Temple's bound by hand for the lowest S level of charges −3, −1, +9 with masses 3, 1, 20

Particles 1, 2 and 3 have charges −3, −1, +9 and masses 3, 1, 20, and move in continuous space. With ħ = 1,
H = p₁²/6 + p₂²/2 + p₃²/40 − 27/r₁ − 9/r₂ + 3/r₁₂,
where r₁ and r₂ are measured from particle 3 and p₃ = −p₁ − p₂.
The S sector has L = 0 and even parity. Its continuum starts at E∞ = −950.86956521…, the 1s energy of the pair (1, 3), whose reduced mass is about 2.609. Enclose its lowest level E₁ with a single exponential, relative to the binding energy B = E∞ − E₁.

Bounds are rounded outwards (lower ones down, upper ones up). Gaps and the final percentages come from the printed numbers.

Removing the recoil. Particle 3's kinetic energy and a share of particle 1's attraction form a hydrogenic problem, so p₃²/40 − 3.52/r₁ ≥ −20 × 3.52²/2. That leaves an atom with a fixed centre:
H ≥ H′ = p₁²/6 + p₂²/2 − 23.48/r₁ − 9/r₂ + 3/r₁₂ − 123.904

The next level. Removing the positive term 3/r₁₂ lowers the first levels to −991.369… (1s1s), −960.994… (1s2s) and −955.369… (1s3s). On 1s1s and 1s2s, r₁₂ has the matrix D ≈ [0.16845, −0.061710; −0.061710, 0.66712], and by Cauchy–Schwarz 1/r₁₂ is at least the operator that is D⁻¹ on them and 0 elsewhere (Bazley's projection). Adding 3D⁻¹ to their energies gives [−972.935, 1.705; 1.705, −956.339], with eigenvalues −973.11 and −956.17. 1s3s and the higher states stay put, so, rounding down, E₂ ≥ −956.2. With no level in between, (H − E₁)(H + 956.2) ≥ 0, which is Temple's E₁ ≥ ⟨H⟩ − σ²/(−956.2 − ⟨H⟩) for a state with ⟨H⟩ < −956.2 and variance σ².

An uncorrelated function. Take φ = exp(−70.4r₁ − 2r₂), with θᵢ the angle at particle i:
Hφ/φ ≈ −952.03067 − 1/(75r₁) − 6.9/r₂ + 3/r₁₂ − 7.04 cos θ₃.
Here ⟨1/r₁⟩ = 70.4, ⟨1/r₂⟩ = 2, ⟨1/r₁₂⟩ ≈ 1.99699 and ⟨cos θ₃⟩ = 0, so ⟨H⟩ ≈ −952.03067 − 0.93867 − 13.80000 + 5.99097 = −960.77837, which rounds up to −960.778. Also ⟨1/r₁₂²⟩ ≈ 7.92720, ⟨1/r₁²⟩ = 9912.32, ⟨1/(r₁r₁₂)⟩ ≈ 140.693, ⟨1/r₂²⟩ = 8, ⟨1/(r₂r₁₂)⟩ ≈ 7.67156, ⟨cos² θ₃⟩ = 1/3 and ⟨cos θ₃/r₁₂⟩ ≈ 0.0522384. The covariances of 1/r₁, 1/r₂, 1/r₁₂ and cos θ₃ are
[4956.2, 0, 0.10490, 0; 0, 4.0000, 3.6776, 0; 0.10490, 3.6776, 3.9392, 0.052238; 0, 0, 0.052238, 0.33333].
Weighted by the coefficients in Hφ/φ, the diagonal gives 0.881 + 190.440 + 35.453 + 16.520 and the cross terms −154.468, so σ² ≈ 88.83. Subtracting 88.83/4.578 gives −980.19 ≤ E₁ ≤ −960.778.

A correlated function. Take φ = exp(−70.4r₁ − 2r₂ − 0.25r₁₂):
Hφ/φ ≈ −952.0723 − 1/(75r₁) − 6.9/r₂ + 10/(3r₁₂) − (88/15) cos θ₁ − 0.5 cos θ₂ − 7.04 cos θ₃.
Here ⟨1/r₁⟩ ≈ 70.407, ⟨1/r₂⟩ ≈ 2.2495, ⟨1/r₁₂⟩ ≈ 2.2462, ⟨cos θ₁⟩ ≈ 0.028355, ⟨cos θ₂⟩ ≈ 0.99811 and ⟨cos θ₃⟩ ≈ 0.0035444, so ⟨H⟩ ≈ −952.0723 − 0.9388 − 15.5216 + 7.4873 − 0.1663 − 0.4991 − 0.0250 = −961.7358, which rounds up to −961.735. The covariances of 1/r₁, 1/r₂, 1/r₁₂, cos θ₁, cos θ₂ and cos θ₃ are
[4957, 0.01636, 0.1309, −0.6645, 0.06543, −0.08306; 0.01636, 5.052, 4.607, 0.06543, −0.01660, −5.893e-5; 0.1309, 4.607, 4.980, −4.654e-4, −0.01638, 0.06543; −0.6645, 0.06543, −4.654e-4, 0.3332, −2.327e-4, −0.3323; 0.06543, −0.01660, −0.01638, −2.327e-4, 2.035e-4, −2.357e-4; −0.08306, −5.893e-5, 0.06543, −0.3323, −2.357e-4, 0.3334].
Weighted by the coefficients in Hφ/φ, the diagonal gives 0.9 + 240.5 + 55.3 + 11.5 + 0.00005 + 16.5 and the cross terms −237.3, so σ² ≈ 87.4. Subtracting 87.4/5.535 gives −977.53 ≤ E₁ ≤ −961.735.

For scale, a separate calculation with 111 Hylleraas terms gives −968.2959 ≤ E₁ ≤ −968.2929, whose upper end gives B ≈ 17.4. These are several choices of exp(−αr₁ − βr₂ + γr₁₂), some tuned on a coarse grid:
choice | α, β, γ | E₁ ≤ | σ² | E₁ ≥ | gap/B
hydrogenic | 70.4347…, 60/7, 0 | −964.299 | 748 | −1056.7 | 5.3
tuned for ⟨H⟩ at γ = 0 | 70.4, 6, 0 | −968.18 | 203.35 | −985.16 | 0.98
tuned for Temple at γ = 0 | 70.4, 2, 0 | −960.778 | 88.83 | −980.19 | 1.1
tuned for ⟨H⟩ | 70.4, 5.5, −0.4 | −968.25 | 146.8 | −980.44 | 0.70
tuned for Temple | 70.4, 2, −0.25 | −961.735 | 87.4 | −977.53 | 0.91
exact cusps | 70.4347…, 60/7, 2.25 | −966.48 | 2250 | −1186 | 13

One more term, ψ = (1 + t f) exp(−70.4r₁ − 2r₂ − 0.25r₁₂), with t chosen for the lower bound:
f | t | E₁ ≤ | σ² | E₁ ≥ | gap/B
r₂ | 0.3 | −960.796 | 76.2 | −977.38 | 0.95
The table leaves out f = r₁₂, r₁₂², r₁r₂ cos θ₃, (r₁ − r₂)², r₁r₂, r₁, r₂² and (r₁₂ − r₂), each of which removes under 3% of the lower bound's error. For f = r₂, in Lehmann's form, E₁ ≥ −956.2 + ‖(H + 956.2)ψ‖²/⟨ψ|H + 956.2|ψ⟩ ≈ −956.2 − (118.1 + 73.02t + 16.34t²)/(5.536 + 3.719t + 0.3169t²), which at t = 0.3 is at least −977.38.

Measured from −968.2929, that function's upper bound is 43% of B higher and its lower bound 52% lower, against 130% without repulsion. Bazley's small matrix itself gives E₁ ≥ −973.2, which is 28% lower, and so beats every Temple bound from these one- and two-term functions.